Two-electron density-matrix bounds for phosphirane (C₂H₅P) with C1–H1 and C2–H4 at 1.6 Å, (8e, 8o)

The model geometry is Cs, with these bond lengths in Å: C1–C2 1.49; each C–P 1.86; C1–H1, C2–H4 1.09; C1–H2, C2–H3 1.09; P–H5 1.43. Angles: H1–C1–C2 118°, H2–C1–C2 118°, H5–P–C1 95°. Dihedrals: P–C1–C2–H3 −107°, H1–C1–C2–P −110°, H5–P–C1–C2 about −92°. From there C1–H1 and C2–H4 are set to 1.6 Å, the pieces moving rigidly. H is the Coulomb Hamiltonian of 8 electrons in the 8 natural orbitals of a ¹A′ CASSCF/cc-pVDZ solution, with 12 inner orbitals (8 a′, 4 a″) kept full. This finite model is defined by its integrals in double precision, and its lower bounds say nothing about the continuum.

Orbitals (Cs labels; main atomic weights):
1 (a′): σ(C1–C2); C 2p 78%, C 2s 16%
2 (a′): σ(P–H5); H5 1s 46%, P 3p 46%
3 (a′): σ(C1–H1, C2–H4); C 2p 48%, H1/H4 1s 43%
4 (a″): σ(C1–H1, C2–H4); H1/H4 1s 54%, C 2p 36%
5 (a′): σ*(C1–H1, C2–H4); H1/H4 1s 56%, C 2p 31%
6 (a″): σ*(C1–H1, C2–H4); H1/H4 1s 45%, C 2p 39%
7 (a′): σ*(P–H5); H5 1s 47%, P 3p 41%
8 (a″): σ*(C1–C2); C 2p 74%, C 2s 19%

The determinant Φ with occupations |22220000⟩ lies at −419.1849 hartree. E is H's lowest singlet eigenvalue, in millihartree (mEh) from there, and −E will be called the correlation energy. How closely does each positivity condition bound E, and what does it forbid?

Energy bounds are rounded outwards (lower ones down, upper ones up). The gaps and percentages that follow come from the printed numbers, and are rounded down where marked ≥.

⟨H⟩ is linear in the one- and two-electron density matrices (the moments), so its minimum under conditions that every state obeys is a lower bound, here certified in interval arithmetic. The minimizing moments are called the optimum. With annihilators a, occupations n = a†a and their total N, ⟨B†B⟩ ≥ 0 for any linear combination B of monomials aa (D), a†a† (Q) or a†a (G). For aaa (T1) or a†aa (T2), the three-electron terms cancel in ⟨B†B + BB†⟩ ≥ 0. The moments are spin-invariant, and obey the sum rules ⟨X(N − 8)⟩ = ⟨XS_z⟩ = 0 for X = 1 or a†a. So the 8 electrons form 10 singlet and 18 triplet pairs, as do the 8 holes. The 583 distinct moments fill blocks of these sizes.
operators | A′ | A″
D, Q, spin 0 | 21 | 15
D, Q, spin 1 | 13 | 15
G, spin 0 | 34 | 30
G, spin 1 | 34 | 30
T1, spin 1/2 | 85 | 83
T1, spin 3/2 | 25 | 31
T2, spin 1/2 | 260 | 252
T2, spin 3/2 | 110 | 114

H couples Φ by V = 165 mEh to a function with occupations |22111100⟩ that lies Δ = 1248 above it, so those two alone reach about Δ/2 − √(V² + Δ²/4) = −21. Full CI (900 ¹A′ functions) gives a state Ψ with the leading weights |22220000⟩ 0.901, |22111100⟩ 0.035, |22202000⟩ 0.013, |22022000⟩ 0.0094, |22200200⟩ 0.0091, |20220020⟩ 0.0090 and occupations 1.978, 1.977, 1.927, 1.913, 0.088, 0.073, 0.023, 0.021. Ψ proves E ≤ −105.7460 and is numerically exact, so a lower bound's gap to that is its own slack. Among cheaper upper bounds, CISD (81 functions) gives −99.0, CISDT (289 functions) gives −99.3 and CISDTQ (611 functions) gives −105.600.

In the ladder, Pauli caps each spin orbital at one electron. An eigenvalue is the least value of a condition's mean square over B with coefficients of norm 1, and the last column has those below −10⁻⁵ of the next two conditions, at each optimum.
conditions | E ≥ | gap | gap over −E | seconds | eigenvalues
D | −3032 | 2926.254 | 2767% | 0.1 | Q −3.0, G −12
D+Pauli | −2459 | 2353.254 | 2225% | 0.1 | Q −1.0, G −6.0
DQ | −480 | 374.254 | 354% | 0.1 | G −3.0, T1 −0.50
DG | −112.57 | 6.824 | 6.5% | 0.2 | Q −0.036, T1 −0.035
DQG | −110.73 | 4.984 | 4.7% | 0.2 | T1 −0.0062, T2 −0.0092
DQG+T1 | −107.110 | 1.364 | 1.3% | 0.5 | T2 −0.0046
DQG+T2 | −105.9004 | 0.1544 | 0.15% | 3.8 | –
DQG+T1+T2 | −105.9004 | 0.1544 | 0.15% | 4.2 | –

D alone lets orbital 2 [σ(P–H5)] hold 3.79 electrons, and Pauli closes 20% of the D gap.

The D+Pauli optimum violates Q, for example on orbitals 1 [σ(C1–C2)] and 4 [σ(C1–H1, C2–H4)]. For B = a†₁↑a†₄↓, B†B = (1−n₁↑)(1−n₄↓) = 1 − n₁↑ − n₄↓ + n₁↑n₄↓ has the mean 0.001 in Ψ, but −0.931 in that optimum. In all, Q closes 84% of the D+Pauli gap. Imposing this inequality alone gives E ≥ −2326, or 6.7% of the gain from Q. All of Q on these 2 orbitals gives E ≥ −2070, or 20% of that gain.

The DQ optimum violates G, for example on orbitals 1 [σ(C1–C2)] and 2 [σ(P–H5)]. For B = a†₂↑a₁↓, B†B = n₁↓(1−n₂↑) = n₁↓ − n₁↓n₂↑ has the mean 0.011 in Ψ, but −0.955 in that optimum. In all, G closes 99% of the DQ gap. Imposing this inequality alone gains next to nothing. All of G on these 2 orbitals gains next to nothing.

The DG optimum violates Q, for example on orbitals 1 [σ(C1–C2)], 4 [σ(C1–H1, C2–H4)] and 5 [σ*(C1–H1, C2–H4)]. Take B₁ = a†₅↑a†₅↓, B₂ = a†₄↑a†₄↓ and B₃ = a†₁↑a†₁↓.
rounded mean of | Ψ | DG
B₁†B₁ = (1−n₅↑)(1−n₅↓) = 1 − n₅↑ − n₅↓ + n₅↑n₅↓ | 0.937 | 0.940
B₂†B₂ = (1−n₄↑)(1−n₄↓) = 1 − n₄↑ − n₄↓ + n₄↑n₄↓ | 0.025 | 0.028
B₃†B₃ = (1−n₁↑)(1−n₁↓) = 1 − n₁↑ − n₁↓ + n₁↑n₁↓ | 0.008 | 0.010
B₁†B₂ = a₅↓a₅↑a†₄↑a†₄↓ = a†₄↑a†₄↓a₅↓a₅↑ | −0.115 | −0.131
B₁†B₃ = a₅↓a₅↑a†₁↑a†₁↓ = a†₁↑a†₁↓a₅↓a₅↑ | −0.008 | −0.058
B₂†B₃ = a₄↓a₄↑a†₁↑a†₁↓ = a†₁↑a†₁↓a₄↓a₄↑ | 0.002 | −0.010
For B = B₁ + 4B₂ + 4B₃, the last column gives ⟨B†B⟩ = 0.940 + 16×0.028 + 16×0.010 − 8×0.131 − 8×0.058 − 32×0.010 = −0.284, against 0.545 in Ψ. In all, Q closes 27% of the DG gap. Imposing this 3×3 block alone gives E ≥ −112.52, or 2.7% of the gain from Q. All of Q on these 3 orbitals gives E ≥ −112.52, or 2.7% of that gain.

The DQG optimum violates T1, for example on orbitals 1 [σ(C1–C2)], 6 [σ*(C1–H1, C2–H4)] and 8 [σ*(C1–C2)]. For B = a₈↑a₆↑a₁↓ (braces are anticommutators), {B†, B} = n₁↓n₆↑n₈↑ + (1−n₁↓)(1−n₆↑)(1−n₈↑) = 1 − n₁↓ − n₆↑ − n₈↑ + n₁↓n₆↑ + n₁↓n₈↑ + n₆↑n₈↑ has the mean 0.0015 in Ψ, but −0.0012 in that optimum. In all, T1 closes 73% of the DQG gap. Imposing this inequality alone gains next to nothing. All of T1 on these 3 orbitals gives E ≥ −110.69, or 1.1% of the gain from T1.

The DQG optimum violates T2, for example on orbitals 1 [σ(C1–C2)], 4 [σ(C1–H1, C2–H4)] and 8 [σ*(C1–C2)]. For B = a†₄↓a₈↑a₁↑, {B†, B} = n₁↑(1−n₄↓)n₈↑ + (1−n₁↑)n₄↓(1−n₈↑) = n₄↓ − n₁↑n₄↓ + n₁↑n₈↑ − n₄↓n₈↑ has the mean 0.0014 in Ψ, but −0.0016 in that optimum. In all, T2 closes 97% of the DQG gap. Imposing this inequality alone gives E ≥ −110.71, or 0.4% of the gain from T2. All of T2 on these 3 orbitals gives E ≥ −110.69, or 0.8% of that gain.

The DQG+T1 optimum violates T2, for example on orbitals 1 [σ(C1–C2)], 2 [σ(P–H5)] and 7 [σ*(P–H5)]. Take B₁ = a†₇↓a₂↓a₂↑, B₂ = n₂↑a₇↑, B₃ = n₁↓a₇↑ and B₄ = n₇↓a₇↑, with {B₁†, B₃} = 0.
rounded mean of | Ψ | DQG+T1
{B₁†, B₁} = n₂↑n₂↓(1−n₇↓) + (1−n₂↑)(1−n₂↓)n₇↓ = n₇↓ + n₂↑n₂↓ − n₂↑n₇↓ − n₂↓n₇↓ | 0.99768 | 0.99786
{B₂†, B₂} = n₂↑n₇↑ + n₂↑(1−n₇↑) | 0.98873 | 0.98850
{B₃†, B₃} = n₁↓n₇↑ + n₁↓(1−n₇↑) | 0.98917 | 0.98841
{B₄†, B₄} = n₇↑n₇↓ + (1−n₇↑)n₇↓ | 0.01128 | 0.01143
{B₁†, B₂} = −a†₂↑a₇↑a₂↑a†₂↑a†₂↓a₇↓ = −a†₂↑a†₂↓a₇↓a₇↑ | 0.09868 | 0.09895
{B₁†, B₄} = a†₂↑a†₂↓a₇↓a†₇↓a₇↓a₇↑ = a†₂↑a†₂↓a₇↓a₇↑ | −0.09868 | −0.09895
{B₂†, B₃} = n₁↓n₂↑n₇↑ + n₁↓n₂↑(1−n₇↑) = n₁↓n₂↑ | 0.97853 | 0.98117
{B₂†, B₄} = n₂↑n₇↑n₇↓ + n₂↑(1−n₇↑)n₇↓ = n₂↑n₇↓ | 0.00072 | 0.00062
{B₃†, B₄} = n₁↓n₇↑n₇↓ + n₁↓(1−n₇↑)n₇↓ = n₁↓n₇↓ | 0.01088 | 0.00729
For B = 2B₁ − 8B₂ + 8B₃ + 13B₄, the last column gives ⟨B†B + BB†⟩ = 4×0.99786 + 64×0.98850 + 64×0.98841 + 169×0.01143 − 32×0.09895 − 52×0.09895 − 128×0.98117 − 208×0.00062 + 208×0.00729 = −0.06885, against 1.05496 in Ψ. In all, T2 closes 89% of the DQG+T1 gap. Imposing this 4×4 block alone gains next to nothing. All of T2 on these 3 orbitals gives E ≥ −107.108, or 0.2% of the gain from T2.

The optima's moments, here and above, are uncertified. In this selection, n with no arrow counts both spins, and S is an orbital's spin.
rounded mean of | Ψ | DQG+T1+T2 | DQG+T1 | DQG | DQ
n₁ | 1.978 | 1.978 | 1.977 | 1.974 | 1.000
n₂ | 1.977 | 1.977 | 1.977 | 1.977 | 1.001
n₃ | 1.927 | 1.927 | 1.926 | 1.926 | 1.000
n₄ | 1.913 | 1.913 | 1.911 | 1.908 | 1.000
n₅ | 0.088 | 0.088 | 0.092 | 0.094 | 1.000
n₆ | 0.073 | 0.073 | 0.074 | 0.074 | 1.000
n₇ | 0.023 | 0.023 | 0.023 | 0.023 | 0.999
n₈ | 0.021 | 0.021 | 0.021 | 0.024 | 1.000
a†₅↑a†₅↓a₄↓a₄↑ | −0.115 | −0.115 | −0.115 | −0.132 | 0.001
a†₇↑a†₇↓a₂↓a₂↑ | −0.099 | −0.099 | −0.099 | −0.100 | −0.007
a†₅↑a†₅↓a₃↓a₃↑ | −0.098 | −0.098 | −0.098 | −0.091 | −0.002
S₃·S₄ | −0.027 | −0.027 | −0.024 | −0.024 | 0.038
S₅·S₆ | −0.026 | −0.026 | −0.024 | −0.023 | 0.059

So −105.9004 ≤ E ≤ −105.7460. CISD provably holds at least 99.0/110.73 ≥ 89.4% of the correlation energy by DQG, and 99.0/105.9004 ≥ 93.4% by DQG+T1+T2.